Charge transfer with four strictly correlated electrons on 8 sites of a triangular lattice

A finite lattice model has four electrons, at most one per site. Along two unit vectors at 60°, the sites are A (2,0), B (3,0), C (2,1), D (3,1), E (1,2), F (2,2), G (1,3), H (0,4):

  A B
   C D
  E F
   G
  H

The softened Coulomb pair energy 120/√(r² + 1) is rounded to w = 85, 60, 54, 42, 38, 33, 32 at squared distances r² = 1, 3, 4, 7, 9, 12, 13. For 0 ≤ x ≤ 1 the mean occupations are ρ = A 0.8, B 0.6, C 0.7, D 0.2, E 1 − x, F x, G 0.3, H 0.4. A plan is a mixture of configurations (lists of occupied sites) with these means, and V(x) is the least mean repulsion of any plan.

The pair energies are
   B  C  D  E  F  G  H
A 85 85 60 60 54 42 33
B    85 85 54 60 42 32
C       85 85 85 60 42
D          60 85 54 38
E             85 85 60
F                85 54
G                   85

Lower bounds. For a potential u on the sites, let c be the least of repulsion minus summed u over the 70 configurations. Averaging over a plan gives V(x) ≥ c + Σ u_i ρ_i(x), a line of slope u_F − u_E. Each u below is optimal at the stated x, and a configuration that attains c is in brackets.
1. At x = 0, u = (96, 89, 130, 70, 99, 74, 44, 0) has c = 454 − 414 = 40 (ABCE) and Σuρ = 347.4 − 25x, so V ≥ 387.4 − 25x.
2. At x = 1, u = (96, 101, 136, 101, 80, 118, 50, 0) has c = 454 − 451 = 3 (ABCF) and Σuρ = 347.8 + 38x, so V ≥ 350.8 + 38x.
3. Lines 1 and 2 cross at x ≈ 0.58, where u = (78, 83, 118, 70, 80, 80, 43, 0) has c = 399 − 322 = 77 (ABCG) and Σuρ = 301.7, so V ≥ 378.7.
4. Lines 1 and 3 cross at x ≈ 0.35, where u = (84, 77, 118, 64, 86, 74, 43, 0) has c = 399 − 322 = 77 (ABCG) and Σuρ = 307.7 − 12x, so V ≥ 384.7 − 12x.
5. Lines 2 and 3 cross at x ≈ 0.73, where u = (96, 101, 136, 88, 80, 105, 50, 0) has c = 454 − 438 = 16 (ABCF) and Σuρ = 345.2 + 25x, so V ≥ 361.2 + 25x.
6. Lines 1 and 4 cross at x ≈ 0.21, where u = (90, 83, 132, 70, 101, 82, 52, 0) has c = 399 − 357 = 42 (ABCG) and Σuρ = 344.8 − 19x, so V ≥ 386.8 − 19x.

Upper bounds. At both ends, and wherever the highest line changes, a plan attains it:
x = 0: 0.3 ABEG + 0.2 ACDE + 0.2 ACEH + 0.2 BCEH + 0.1 ABCE costs 0.3·368 + 0.2·435 + 0.2·365 + 0.2·358 + 0.1·454 = 387.4.
Lines 1 and 6, x = 0.6/6 = 0.1: 0.2 ABEG + 0.2 ACDE + 0.2 ACEH + 0.2 BCEH + 0.1 ABCG + 0.1 ABEF costs 0.2·368 + 0.2·435 + 0.2·365 + 0.2·358 + 0.1·399 + 0.1·398 = 384.9.
Lines 6 and 4, x = 2.1/7 = 0.3: 0.3 ABEF + 0.2 ACDG + 0.2 ACEH + 0.2 BCEH + 0.1 ABCG costs 0.3·398 + 0.2·386 + 0.2·365 + 0.2·358 + 0.1·399 = 381.1.
Lines 4 and 3, x = 6/12 = 0.5: 0.3 ABEF + 0.2 ACDG + 0.2 ACFH + 0.2 BCEH + 0.1 ABCG costs 0.3·398 + 0.2·386 + 0.2·353 + 0.2·358 + 0.1·399 = 378.7.
Lines 3 and 5, x = 17.5/25 = 0.7: 0.3 ABEF + 0.2 ACDG + 0.2 ACFH + 0.2 BCFH + 0.1 ABCG costs 0.3·398 + 0.2·386 + 0.2·353 + 0.2·358 + 0.1·399 = 378.7.
Lines 5 and 2, x = 10.4/13 = 0.8: 0.2 ABEF + 0.2 ACDG + 0.2 ACFH + 0.2 BCFH + 0.1 ABCF + 0.1 ABFG costs 0.2·398 + 0.2·386 + 0.2·353 + 0.2·358 + 0.1·454 + 0.1·368 = 381.2.
x = 1: 0.3 ABFG + 0.2 ACDF + 0.2 ACFH + 0.2 BCFH + 0.1 ABCF costs 0.3·368 + 0.2·454 + 0.2·353 + 0.2·358 + 0.1·454 = 388.8.
Mixing neighbouring plans attains it in between, so V is exact throughout. Its greatest sag below its end-to-end chord is 9.68, and relative to that the largest gap was 60% with 2 lines, 19% with 3, 8.8% with 4 and 6.7% with 5.

At a kink two potentials are optimal, so their difference stops a combination of counts n from fluctuating:
x | slope | in every optimal plan
0.1 | −25 → −19 | 7n(FG) + 4n(CE) + 3n(DH) = 11, and also n(ABCE) = 3
0.3 | −19 → −12 | 6n(H) − 2n(F) − 3n(G) − 8n(C) − 9n(E) = −11, and also n(CF) = 1
0.5 | −12 → 0 | n(BDF) − n(AE) = 0
0.7 | 0 → 25 | 7n(F) − 11n(G) − 18n(EH) = −11, and also n(FG) = 1
0.8 | 25 → 38 | n(DF) = 1
For any bias b between 0 and 25, V(x) − bx is least at x = 0.7.